Quantum bond vibrations in planar [12]annulene, C₁₂H₁₂

In a Su–Schrieffer–Heeger model without Coulomb terms, 12 π electrons in all, each of spin ½, move on 12 carbon atoms, bonded along 1–2–3–4–5–6–7–8–9–10–11–12–1. The one-electron matrix h has −t on each of the 12 bonds, and each t is the coordinate of its own untruncated oscillator, with the potential (t − 1)²/κ and the quantum ω. In units of an unstrained bond's hopping, κ = 0.5 and ω = 0.2. Enclose the ground energy E, counted from the free oscillators' zero-point energy.

Bounds are rounded outwards (lower ones down, upper ones up), and both terms of a bond's energy are rounded so as to lower it. The tables' gaps come from the printed numbers.

At t = 1, det(x + h) = x²(x − 1)²(x + 1)²(x − 2)(x + 2)(x² − 3)². The occupied Hückel levels are −2.000, −1.732, −1.732, −1.000, −1.000, 0, which give −14.928. A Lewis structure that doubles 1–12, 2–3, 4–5, 6–7, 8–9, 10–11, at t = 1.5, gives E ≤ −6·2.5 = −15.

At any geometry the electrons' energy is at least −tr|X|, with X = h − μ, and tr|X| ≤ tr(A + XA⁻¹X)/2 for every matrix A > 0. That is quadratic in the t's, so H lies above a set of softened harmonic oscillators. For μ = 0 and a diagonal A, each atom adds −A/2. A bond gains −ct², with c the mean of 1/A on its two atoms, and its ground energy is −c/(1 − κc) + (ω/2)(√(1 − κc) − 1).
A = 1.9, as in McClelland's bound, gives E ≥ −12·0.95 − 12(0.7143 + 0.0142) = −20.142.

From above, relaxing the bonds to t = 1 + κp, with p the bond order, moves the levels to −2.62, −2.27, −2.27, −1.32, −1.32, −0.22, at an elastic cost of 2.585. From the unrounded levels, that determinant gives E ≤ −17.465, and mixing in states with one phonon and one electron–hole pair gives E ≤ −17.523 (20 ms). The unrounded levels' HOMO–LUMO gap goes from 0 to 0.430. The tables give upper minus lower bound relative to the upper bound's gain over Hückel, here 2.595. The choice A = |X|, with μ at the Fermi level, makes the inequality exact at one geometry. At the relaxed one its diagonal is 1.67, 1.67, 1.67, 1.67, 1.67, 1.67, 1.67, 1.67, 1.67, 1.67, 1.67, 1.67. The first row is worked above, and the last bound is a separate certificate with a full matrix A.
A | E ≥ | gap
a number | −20.142 | 101%
|X| with every t ≈ 1.31 | no bound: A is singular | undefined
|X| at the relaxed geometry | no bound: the oscillators are unstable | undefined
optimized (5 ms) | −17.926 | 16%

The optimized A leaves frequencies of 0.46, 0.50, 0.50, 0.59, 0.59, 0.70, 0.70, 0.79, 0.79, 0.85, 0.85, 0.87 times ω. Against the determinant it loses 0.461, 18% of that in the potential's minimum and 82% in zero-point energy, while the phonon admixture gains 0.058. Uncertified:
bonds | relaxed t | mean t in the lower bound
1–2, 3–4, 5–6, 7–8, 9–10, 11–12 | 1.42 | 1.31
1–12, 2–3, 4–5, 6–7, 8–9, 10–11 | 1.20 | 1.31

one change | range of relaxed t | E ≥, relaxed A | E ≥, optimized A | E ≤ | gap
ω = 0.03 | as above | unstable | −17.546 | −17.474 | 2.8%
ω = 0.3 | as above | unstable | −18.104 | −17.548 | 21%
ω = 0.5 | as above | unstable | −18.416 | −17.593 | 31%
ω = 1 | as above | unstable | −19.082 | −17.681 | 51%
κ = 0.1 | 1.04 to 1.08 | unstable | −15.638 | −15.443 | 38%
κ = 0.2 | 1.09 to 1.16 | unstable | −16.231 | −15.960 | 26%
κ = 0.3 | 1.13 to 1.25 | unstable | −16.804 | −16.479 | 21%
κ = 1.2 | 1.40 to 2.06 | unstable | −21.784 | −21.261 | 8.3%
κ = 1.5 | 1.47 to 2.36 | unstable | −23.449 | −22.903 | 6.8%